Temple and Schur bounds for Cu₄ as a square

All 4 sites are Cu²⁺ (s = 1/2). H = Σ J Sᵢ·Sⱼ over 4 bonds (model values, cm⁻¹):
J = 130 on 1–2
J = 100 on 1–4
J = 80 on 2–3
J = 40 on 3–4
Bound E(S), the lowest energy of total spin S, and find the ground state's spin.

Bounds are rounded outwards (lower ones down, upper ones up), and the squared elements w and the terms of Schur's sum are rounded up. Errors and differences come from the printed numbers.

With S(…) summing spins, H is H₀ = 100 S₁·S(2,4) + 40 S(1,2,4)·S₃ plus V = 30 S₁·S₂ − 40 S₁·S₃ + 40 S₂·S₃. If S(2,4) and S(1,2,4) have spins a and b, H₀ has Kambe's levels ε = −50 a(a+1) + 30 b(b+1) + 20 S(S+1) − 52.5. Piece by piece,
  30 S₂·S(1,3) ≥ −30×(1/2)×(1 + 1) = −30
  −40 S₁·S₃ ≥ −40×(1/2)×(1/2) = −10
  10 S₂·S₃ ≥ −10×(1/2)×(1/2 + 1) = −7.5
Pairs in several pieces get their full J: 30 + 10 = 40 on 2–3. So V ≥ −30 − 10 − 7.5 = −47.5.

By Weyl, a sector's nth level is at least its nth ε − 47.5; ρ is this bound for n = 2. Its first Kambe state has ⟨H⟩ = η ≥ E, where each bond of V adds J × projection factors × the dot product of the groups it joins. V's squared elements w to other states follow from 6j symbols, and only nonzero ones are listed. Temple gives E ≥ η − Σw/(ρ − η) if η < ρ. The Schur complement gives E ≥ L if L < ρ and Σ w/(ε − 47.5 − L) ≤ η − L.

S = 1, 3 multiplets: (a, b) = (1, 1/2) at ε = −90, (1, 3/2) at 0, (0, 1/2) at 10.
  η = −90 + 30×(1/2)×(−1) − 40×(−1/3)×(1/4) + 40×(2/3)×(1/4) = −95, and ρ = −47.5.
  To (1, 3/2) at 0: w = (−2×40 − 40)²×1/18 = 800
  To (0, 1/2) at 10: w = (3×30 + 40)²×1/48 < 352.09
  Temple: E ≥ −95 − 1152.09/47.5 ≥ −119.3.
  Schur: L = −112.2 works, as 800/64.7 + 352.09/74.7 ≤ 12.365 + 4.714 = 17.079 ≤ 17.2.

S = 0, 2 multiplets: (a, b) = (1, 1/2) at ε = −130, (0, 1/2) at −30.
  η = −130 + 30×(1/2)×(−1) − 40×(−1/3)×(−3/4) + 40×(2/3)×(−3/4) = −175, and ρ = −77.5.
  To (0, 1/2) at −30: w = (30 − 40)²×3/16 = 18.75
  Temple: E ≥ −175 − 18.75/97.5 ≥ −175.2.
  Schur: L = −175.2 works, as 18.75/97.7 ≤ 0.2 ≤ 0.2.

Diagonalization certifies −106.96 ≤ E(1) ≤ −106.95. Errors from that upper end, relative to η − E ≈ −95 + 106.95 = 11.95, with Schur and Ritz keeping the lowest Kambe states exactly:
  Weyl: ≥ −137.5 (256%)
  Temple: ≥ −119.3 (103%)
  1 state: ≥ −112.2 (44%), ≤ −95 (100%)
  2 states: ≥ −109.3 (20%), ≤ −102.2 (40%)
Second-order perturbation theory, −95 − 800/90 − 352.09/100 ≈ −107.41, is too low by 3.8% of η − E.

For other spins Weyl gives E(2) ≥ 32.5 from (1, 3/2). So S = 0 is lowest, by between −106.96 + 175 = 68.04 and −106.95 + 175.2 = 68.25 cm⁻¹.